A moment hierarchy for spins 1 on an 11-site fragment of the honeycomb lattice

All 11 sites have spin s = 1. H = Σ J Sᵢ·Sⱼ over 10 bonds:
J = 1 on 1–2, 2–4, 3–5, 4–5, 4–6, 6–7, 7–8, 7–10, 8–11, 9–10
It has 177,147 states and 8 site symmetries. Enclose its ground-state energy E₀.

Bounds are rounded outwards (lower ones down, upper ones up). Gaps and percentages come from the printed bounds.

Luttinger–Tisza. As a matrix, J + diag(μ) ⪰ 0 for μ = 1 on {1,3,9,11}, 2 on {2,5,6,8,10} and 3 on {4,7}. Then H + ½Σ μSᵢ² is a sum of squares, and E₀ ≥ −½Σ μ s(s+1) = −½(4×1×2 + 5×2×2 + 2×3×2) ≥ −20.000. With s² instead, unentangled states have ⟨H⟩ ≥ −10.000.

Or split H into solvable pieces and their symmetry images, and add up the minima. S(A) sums the spins on the sites A:
  S₂·S(1,4) ≥ −1×(2 + 1) = −3; likewise S₅·S(3,4), S₈·S(7,11) and S₁₀·S(7,9)
  S₆·S(4,7) ≥ −1×(2 + 1) = −3
So E₀ ≥ −4×3 − 3 = −15. Luttinger–Tisza's optimum would make S₂·S(1,4) ≈ −4.0, below its minimum.

From above, couple spins of sizes a and b to c (a ⊗ b → c), step by step. In a coupled state Sᵢ acts as gᵢS(A) (projection theorem), with g = 1 at first. Joining A to B adds the energy K times the product S(A)·S(B), where K = Σ J gᵢgⱼ over the bonds between them:
  Align S(3,4) to 2: g = 1/2.
  Align S(7,11) to 2: g = 1/2.
  S(3,4) with S₅, 2 ⊗ 1 → 1: product (2 − 6 − 2)/2 = −3, K = 2×1×(1/2) = 1, energy −3; g scales by (6 − 3)/2 = 3/2 and −1/2.
  S(7,11) with S₈, 2 ⊗ 1 → 1: product (2 − 6 − 2)/2 = −3, K = 2×1×(1/2) = 1, energy −3; g scales by (6 − 3)/2 = 3/2 and −1/2.
  S(7,8,11) with S₉, 1 ⊗ 1 → 2: product (6 − 2 − 2)/2 = 1, K = 0, energy 0; g scales by 1/2 and 1/2.
  S(7,8,9,11) with S₁₀, 2 ⊗ 1 → 1: product (2 − 6 − 2)/2 = −3, K = 1×(3/8) + 1×(1/2) = 0.875, energy −2.625; g scales by (6 − 3)/2 = 3/2 and −1/2.
  S₁ with S(3,4,5), 1 ⊗ 1 → 2: product (6 − 2 − 2)/2 = 1, K = 0, energy 0; g scales by 1/2 and 1/2.
  S(1,3,4,5) with S₂, 2 ⊗ 1 → 1: product (2 − 6 − 2)/2 = −3, K = 1×(1/2) + 1×(3/8) = 0.875, energy −2.625; g scales by (6 − 3)/2 = 3/2 and −1/2.
  S(1…5) with S(7…11), 1 ⊗ 1 → 2: product (6 − 2 − 2)/2 = 1, K = 0, energy 0; g scales by 1/2 and 1/2.
  S(1…5,7…11) with S₆, 2 ⊗ 1 → 1: product (2 − 6 − 2)/2 = −3, K = 2×1×(9/32) = 0.5625, energy −1.6875.
So E₀ ≤ −2×3 − 2×2.625 − 1.6875 = −12.9375, with S = 1.

Matrix-product states of spin 1 keeping 10, 30 and 51 multiplets (0.4 s) certify E₀ ≤ −13.969, −13.970 and −13.970. From below, minimize ⟨H⟩ over moments that obey ⟨O†O⟩ ≥ 0 for O in a growing span of operators, and two commutator conditions that any ground state meets. Quadratics are Sᵢ·Sⱼ, Sᵢ×Sⱼ and the symmetric traceless tensors SᵢᵃSⱼᵇ (also with i = j). Gaps are relative to the best trial energy, −13.970:
  the identity and the 11 spins, which is Luttinger–Tisza with the best μ (15 moments, <0.1 s): E₀ ≥ −20.000, gap 43%
  + quadratics on the 10 bonds (77 moments, <0.1 s): E₀ ≥ −14.447, gap 3.4%
  + quadratics on 21 pairs within distance 2 (154 moments, <0.1 s): E₀ ≥ −14.245, gap 2.0%
  + quadratics on all 55 pairs (298 moments, 0.2 s): E₀ ≥ −14.136, gap 1.2%
  + ⟨[H, Sᵢ·Sⱼ×Sₖ]⟩ = 0 (298 moments, 0.2 s): E₀ ≥ −14.108, gap 0.99%
  + ⟨[O†, [H, O]]⟩ ≥ 0 (298 moments, 0.6 s): E₀ ≥ −14.083, gap 0.81%
  + Sᵢ(Sⱼ·Sₖ) and Sᵢ·Sⱼ×Sₖ on connected sites (485 moments, 0.7 s): E₀ ≥ −14.004, gap 0.24%
So −1.2731 ≤ E₀/11 ≤ −1.2700. Entanglement gains at least −10 + 13.97 = 3.97, and the enclosure's width, 0.034, is 0.86% of that.

The quadratics gain 5.864 in reaching −14.136. That bound falls to −14.433 (5% of the gain lost) without Sᵢ·Sⱼ, falls to −16.212 (35% of the gain lost) without Sᵢ×Sⱼ and falls to −14.153 (under 1% of the gain lost) without the tensors.

Uncertified mean ⟨Sᵢ·Sⱼ⟩ in the last relaxation (trial state in brackets), for 35 of the 55 pairs:
  distance 1: −1.696 (−1.693) on 4 pairs like 1–2, −1.144 (−1.144) on 4 pairs like 2–4, −1.323 (−1.312) on 2 pairs like 4–6
  distance 2: 0.855 (0.860) on 4 pairs like 1–4, 0.652 (0.657) on 2 pairs like 2–5, 0.727 (0.730) on 4 pairs like 2–6, 0.732 (0.731) on 4–7
  distance 3: −0.667 (−0.675) on 4 pairs like 1–5
  distance 4: 0.651 (0.656) on 2 pairs like 1–3
  distance 5: −0.451 (−0.462) on 8 pairs like 1–8
The pieces' gap of 7.4% arises as the trial state's unrounded correlations give S₂·S(1,4) ≈ −2.84 against −3 and S₆·S(4,7) ≈ −2.62 against −3.

With ⟨H⟩ at most the trial energy, quadratics and commutators certify that in any ground state ⟨Sᵢ·Sⱼ⟩, averaged over the 4 pairs like 2–4, is in [−1.204, −1.059], below the unentangled limit −1. Likewise 0.7 ≤ S(S+1) ≤ 3.1, so the total spin is 1. As no loop is frustrated, Lieb–Mattis agrees.